Frustrating spins 1/2 on an 11-site fragment of the face-centred cubic lattice

All 11 sites have spin s = 1/2. H = Σ J Sᵢ·Sⱼ over 18 bonds:
J = 1 on 1–4, 1–7, 2–4, 2–5, 3–5, 3–9, 4–6, 4–8, 5–6, 5–8, 7–10, 9–11
J = x on 2–8, 4–7, 5–9, 6–8, 8–10, 8–11
As x rises from 0, bound the first point x* at which the ground state's total spin changes.

Bounds are rounded outwards (lower ones down, upper ones up), and the intercepts and slopes of the states' lines are rounded up. Percentages come from the printed bounds.

Write H = A + xB. For x ≤ 0, Lieb–Mattis applies to the sublattices {1,2,3,6,8,10,11} and {4,5,7,9}, of spins 7×1/2 = 7/2 and 4×1/2 = 2, so S = 3/2. Let E be the lowest energy with S = 3/2, and F that of the other 5 sectors. Certified diagonalization (<0.1 s) gives, at x = 0:
S | multiplets | energy ≥ | slope ⟨B⟩ ≤
1/2 | 132 | −4.645 | 0.611
3/2 | 165 | −4.851 | 1.015
5/2 | 110 | −3.509 | 1.128
7/2 | 44 | −2.092 | 0.943
9/2 | 10 | 0.078 | 1.130
The one sector left out has energy ≥ 2.999.

Split B into solvable pieces, with S(…) summing spins:
  S₈·S(2,6,10,11) ≥ −(1/2)×(2 + 1) = −1.5
  S₄·S₇ ≥ −(1/2)×(1/2 + 1) = −0.75; likewise S₅·S₉
So B ≥ −1.5 − 2×0.75 = −3. By Weyl, F ≥ −4.645 − 3x while E's state at x = 0 gives E ≤ −4.85 + 1.015x, so x* ≥ 0.205/4.015 ≥ 0.0510.

E and F are concave, so they lie above their chords and below their states' lines ⟨A⟩ + x⟨B⟩. The spin holds while one of E's lines is under F's chords, and has changed once one of F's lines is under E's chords. A coarse scan first finds the spin changed at x = 0.5, so start there.
x = 0.5: E ≥ −4.47 with line −4.663 + 0.388x, and F ≥ −4.545 (S = 1/2) with line −4.237 − 0.612x.
  −4.85 + 1.015x minus F's chord is −0.205 at 0 and 0.2025 at 0.5, so x* ≥ 0.5×0.205/0.4075 ≥ 0.25.
  −4.237 − 0.612x minus E's chord is 0.614 at 0 and −0.073 at 0.5, so x* ≤ 0.5×0.614/0.687 ≤ 0.45.
x = 0.3: E ≥ −4.584 with line −4.802 + 0.729x, and F ≥ −4.495 (S = 1/2) with line −4.604 + 0.365x.
  [0, 0.3] is safe: at worst, at 0.3, −4.583 < −4.495.
  −4.802 + 0.729x minus F's chord is −0.0883 at 0.3 and 0.1075 at 0.5, so x* ≥ 0.3 + 0.2×0.0883/0.1958 ≥ 0.390.
  −4.237 − 0.612x minus E's chord is 0.1634 at 0.3 and −0.073 at 0.5, so x* ≤ 0.3 + 0.2×0.1634/0.2364 ≤ 0.439.
x = 0.4: E ≥ −4.519 with line −4.749 + 0.58x, and F ≥ −4.491 (S = 1/2) with line −4.312 − 0.446x.
  [0.3, 0.4] is safe: at worst, at 0.4, −4.517 < −4.491.
  −4.749 + 0.58x minus F's chord is −0.026 at 0.4 and 0.086 at 0.5, so x* ≥ 0.4 + 0.1×0.026/0.112 ≥ 0.4232.
  −4.312 − 0.446x minus E's chord is 0.0286 at 0.4 and −0.065 at 0.5, so x* ≤ 0.4 + 0.1×0.0286/0.0936 ≤ 0.4306.
x = 0.435: E ≥ −4.499 with line −4.724 + 0.5174x, and F ≥ −4.5077 (S = 1/2) with line −4.2866 − 0.5078x.
  −4.724 + 0.5174x minus F's chord is −0.02604 at 0.4 and 0.008769 at 0.435, so x* ≥ 0.4 + 0.035×0.02604/0.034809 ≥ 0.4261.
  −4.2866 − 0.5078x minus E's chord is 0.02928 at 0.4 and −0.008493 at 0.435, so x* ≤ 0.4 + 0.035×0.02928/0.037773 ≤ 0.4272.

So 0.4261 ≤ x* ≤ 0.4272. The width is 0.26% of the lower end, and Weyl's bound reached 12% of that end. To first order in x, S = 1/2 would cross at (−4.645 + 4.851)/(1.015 − 0.611) ≈ 0.510. Classical spins start to cant near 0.184. Further diagonalization finds a ground state with S = 1/2 at x = 0.428, 0.5, 1 and 1.5; S = 3/2 at x = 2; S = 1/2 at x = 3, 5 and 10.